The transverse-field Ising model on an open chain of 11, at Γ = 2

With Pauli matrices on 11 sites, H = C − Γ Σ Xᵢ and C = Σ J ZᵢZⱼ over 10 bonds:
J = 2 on 2–3, 3–4, 8–9
J = 1 on 7–8, 10–11
J = −1 on 1–2, 4–5, 5–6, 6–7, 9–10
Bound the lowest energy E₀.

Bounds are rounded outwards (lower ones down, upper ones up), and the values g(b) are rounded down before they are summed. Errors come from the printed bounds.

C is least, −13, in 2 configurations, such as {1,2,4,5,6,7,9,10} down. So −13 − 11×2 = −35 ≤ E₀ ≤ −22, the energy with every X = 1. Give each site half of its bonds' energy, of size at most ½Σ|J|. Xᵢ anticommutes with that, so E₀ ≥ −2×√(2² + 0.5²) − 4×√(2² + 1²) − 4×√(2² + 1.5²) − √(2² + 2²) ≥ −25.896.

No off-diagonal element is positive, so E₀ ≥ min Hψ/ψ over configurations, for any ψ > 0 (Barta). Take ψ = r^(C/2) with r = 0.793. If flipping site i raises C by 2bᵢ, then Hψ/ψ = Σ g(bᵢ) with g(b) = −b/2 − 2×0.793ᵇ, which is at least −2.791 at b = 4, −2.498 at 3, −2.258 at 2, −2.086 at 1, −2 at 0, −2.023 at −1, −2.181 at −2, −2.511 at −3, −3.058 at −4. The worst configuration at each value of C:
C | configurations | down spins of the worst | Hψ/ψ
−13 | 2 | {1,2,4,5,6,7,9,10} | g(4) + 4g(3) + 4g(2) + 2g(1) ≥ −25.987
−11 | 14 | {3,8} | g(4) + 4g(3) + 3g(2) + g(1) + g(0) + g(−1) ≥ −25.666
−9 | 48 | {1,2,4,5,6,7,9} | g(4) + 3g(3) + 3g(2) + 2g(1) + g(−1) + g(−2) ≥ −25.435
−7 | 112 | {1,2,4,5,6,7,10} | g(4) + 2g(3) + 3g(2) + 2g(1) + g(0) + g(−1) + g(−3) ≥ −25.267
−5 | 202 | {3,10} | g(4) + 2g(3) + 2g(2) + 2g(1) + 2g(0) + 2g(−3) ≥ −25.497
−3 | 294 | {2…7,9,10} | 2g(3) + 4g(2) + g(1) + 2g(−1) + g(−3) + g(−4) ≥ −25.729
−1 | 352 | {1,5,6,7,9,10} | 2g(3) + 3g(2) + g(1) + g(0) + g(−1) + 2g(−3) + g(−4) ≥ −25.959
1 | 352 | {2,3,4,6,7,9,10} | 2g(3) + 2g(2) + g(1) + g(0) + g(−1) + g(−2) + 2g(−3) + g(−4) ≥ −25.882
3 | 294 | {1,5,7,9,10} | 2g(3) + g(2) + g(1) + g(0) + g(−1) + 2g(−2) + 2g(−3) + g(−4) ≥ −25.805
5 | 202 | {2,3,4,6,9,10} | g(3) + g(2) + 2g(1) + g(−1) + 3g(−2) + 2g(−3) + g(−4) ≥ −25.574
7 | 112 | {2,3,4,10} | g(2) + g(1) + 3g(0) + g(−1) + 4g(−3) + g(−4) ≥ −25.469
9 | 48 | {1,5…9} | g(2) + 2g(0) + 2g(−1) + g(−2) + 4g(−3) + g(−4) ≥ −25.587
11 | 14 | {2,3,4,6,10} | g(1) + g(0) + g(−1) + 3g(−2) + 4g(−3) + g(−4) ≥ −25.754
13 | 2 | {1,5,7,8,9} | 2g(−1) + 4g(−2) + 4g(−3) + g(−4) ≥ −25.872
So Barta's bound is E₀ ≥ −25.987.

The eigenvector certifies −24.40215 ≤ E₀ ≤ −24.40214. It has mean X ≈ 0.89, and weight ≈ 0.023 on the 2 minima of C. Optimized Barta and Rayleigh bounds, with sizes counted after symmetry, and errors from that upper end relative to the 2.40214 that it gains below −22:
  log ψ ∝ C (1 parameter): −25.970 (65%) and −24.338 (2.7%)
  a weight per bond (10 parameters): −25.776 (57%) and −24.339 (2.6%)
  + ZᵢZⱼ at distance 2 (19 parameters, 0.3 s): −24.770 (15%) and −24.3969 (0.22%)
  + all ZᵢZⱼ (55 parameters, 1 s): −24.502 (4.2%) and −24.40170 (0.018%)
  + any function of each bᵢ (55 parameters, 0.2 s): −24.502 (4.2%) and −24.40170 (0.018%)
Minimizing ⟨H⟩ subject only to ⟨O†O⟩ ≥ 0 needs no enumeration. It gives −24.532 (5.4%; 176 moments) with O spanned by 1 and single Paulis, −24.532 (5.4%; 302 moments) with bond ZZ too and −24.4046 (0.10%; 1499 moments, 1 s) with all bond strings.

The two simple lower bounds at other fields, each retuned:
Γ | anticommutation ≥ | r | Barta ≥ | E₀ ≤
0.25 | −13.34 | 0.452 | −13.54 | −13.17
1 | −17.35 | 0.673 | −17.59 | −15.87
3 | −35.76 | 0.8512 | −35.79 | −34.59
10 | −110.88 | 0.9514 | −110.88 | −110.47